Testing nine moments of two boson modes

The a are boson annihilation operators. Does any state have these means?
  (a) ⟨a₂⟩ = 0.28, ⟨a₁²⟩ = −0.26, ⟨a₁a₂⟩ = −0.08, ⟨a₂†a₂⟩ = 0.58, ⟨a₂†a₁²⟩ = −0.58, ⟨a₁†²a₁²⟩ = 0.64, ⟨a₂†a₁a₂⟩ = −0.24, ⟨a₁†a₂†a₁²⟩ = 0.32, ⟨a₁†a₂†a₁a₂⟩ = 0.16
  (b) ⟨a₂⟩ = 0.35, ⟨a₁²⟩ = 0.1, ⟨a₁a₂⟩ = −0.1, ⟨a₂†a₂⟩ = 1.05, ⟨a₂†a₁²⟩ = −0.1, ⟨a₁†²a₁²⟩ = 0.2, ⟨a₂†a₁a₂⟩ = 0.1, ⟨a₁†a₂†a₁²⟩ = −0.2, ⟨a₁†a₂†a₁a₂⟩ = 0.2
  (c) ⟨a₂⟩ = 0, ⟨a₁²⟩ = −0.4, ⟨a₁a₂⟩ = 0.05, ⟨a₂†a₂⟩ = 0.1, ⟨a₂†a₁²⟩ = −0.2, ⟨a₁†²a₁²⟩ = 0.6, ⟨a₂†a₁a₂⟩ = −0.05, ⟨a₁†a₂†a₁²⟩ = −0.1, ⟨a₁†a₂†a₁a₂⟩ = 0.25
  (d) ⟨a₂⟩ = −0.46, ⟨a₁²⟩ = 0.04, ⟨a₁a₂⟩ = 0.36, ⟨a₂†a₂⟩ = 0.52, ⟨a₂†a₁²⟩ = −0.16, ⟨a₁†²a₁²⟩ = 0.16, ⟨a₂†a₁a₂⟩ = −0.34, ⟨a₁†a₂†a₁²⟩ = 0.24, ⟨a₁†a₂†a₁a₂⟩ = 0.36

(a) For A = x₁ + x₂·a₂ + x₃·a₁² + x₄·a₁a₂ with real x, every state has ⟨A†A⟩ = xᵀMx ≥ 0. Here Mᵢⱼ is the real part of ⟨Oᵢ†Oⱼ⟩, for the operators O in A. The given means are real, so the adjoint of each operator has the same mean:
  M₁₁ = 1; M₁₂ = ⟨a₂⟩; M₁₃ = ⟨a₁²⟩; M₁₄ = ⟨a₁a₂⟩
  M₂₂ = ⟨a₂†a₂⟩; M₂₃ = ⟨a₂†a₁²⟩; M₂₄ = ⟨a₂†a₁a₂⟩
  M₃₃ = ⟨a₁†²a₁²⟩; M₃₄ = ⟨a₁†a₂†a₁²⟩
  M₄₄ = ⟨a₁†a₂†a₁a₂⟩
With the given numbers, M = [[1, 0.28, −0.26, −0.08], [0.28, 0.58, −0.58, −0.24], [−0.26, −0.58, 0.64, 0.32], [−0.08, −0.24, 0.32, 0.16]]. No principal 2 × 2 minor is negative. Completing squares,
  50xᵀMx = 2(−x₁ − 3x₂ + 4x₃ + 2x₄)² + (1/11)(8x₁ + 11x₂ − 5x₃)² + (1/5104)(464x₁ − 15x₃)² − (1075/464)x₃².

The squared forms are independent, so a negative coefficient makes xᵀMx negative for some x, and no state has these means. For example, A = a₂ − 2a₁a₂ + 2a₁² demands ⟨a₂†a₂⟩ − 4⟨a₂†a₁a₂⟩ + 4⟨a₂†a₁²⟩ + 4⟨a₁†a₂†a₁a₂⟩ − 8⟨a₁†a₂†a₁²⟩ + 4⟨a₁†²a₁²⟩ ≥ 0, but 0.58 − 4·(−0.24) + 4·(−0.58) + 4·0.16 − 8·0.32 + 4·0.64 = −0.14.

(b) With the given numbers, M = [[1, 0.35, 0.1, −0.1], [0.35, 1.05, −0.1, 0.1], [0.1, −0.1, 0.2, −0.2], [−0.1, 0.1, −0.2, 0.2]]. Completing squares,
  20xᵀMx = (x₁ − x₂ + 2x₃ − 2x₄)² + (4/5)(2x₁ + 5x₂)² + (79/5)x₁².

No square has a negative coefficient, which proves nothing by itself. But the means are those of (−1 + 2a₁† + a₂† + 2a₁†a₂† − a₁†² + 2a₂†²)|0⟩, of squared norm 20.

(c) With the given numbers, M = [[1, 0, −0.4, 0.05], [0, 0.1, −0.2, −0.05], [−0.4, −0.2, 0.6, −0.1], [0.05, −0.05, −0.1, 0.25]]. Completing squares,
  20xᵀMx = (1/2)(2x₂ − 4x₃ − x₄)² + 4(−2x₁ + x₃ − x₄)² + (1/2)(−14x₁ + x₄)² − 94x₁².

No state has these means: A = 1 + 4a₂ + a₁a₂ + 2a₁² demands 1 + 8⟨a₂⟩ + 2⟨a₁a₂⟩ + 4⟨a₁²⟩ + 16⟨a₂†a₂⟩ + 8⟨a₂†a₁a₂⟩ + 16⟨a₂†a₁²⟩ + ⟨a₁†a₂†a₁a₂⟩ + 4⟨a₁†a₂†a₁²⟩ + 4⟨a₁†²a₁²⟩ ≥ 0, but 1 + 2·0.05 + 4·(−0.4) + 16·0.1 + 8·(−0.05) + 16·(−0.2) + 0.25 + 4·(−0.1) + 4·0.6 = −0.25.

(d) With the given numbers, M = [[1, −0.46, 0.04, 0.36], [−0.46, 0.52, −0.16, −0.34], [0.04, −0.16, 0.16, 0.24], [0.36, −0.34, 0.24, 0.36]]. Completing squares,
  50xᵀMx = (1/2)(x₁ − 4x₂ + 4x₃ + 6x₄)² + (1/18)(−21x₁ + 18x₂ − 5x₄)² + (1/36)(30x₁ + 11x₄)² − (19/4)x₄².

No state has these means: A = 1 − 2a₁a₂ + 2a₁² demands 1 − 4⟨a₁a₂⟩ + 4⟨a₁²⟩ + 4⟨a₁†a₂†a₁a₂⟩ − 8⟨a₁†a₂†a₁²⟩ + 4⟨a₁†²a₁²⟩ ≥ 0, but 1 − 4·0.36 + 4·0.04 + 4·0.36 − 8·0.24 + 4·0.16 = −0.12.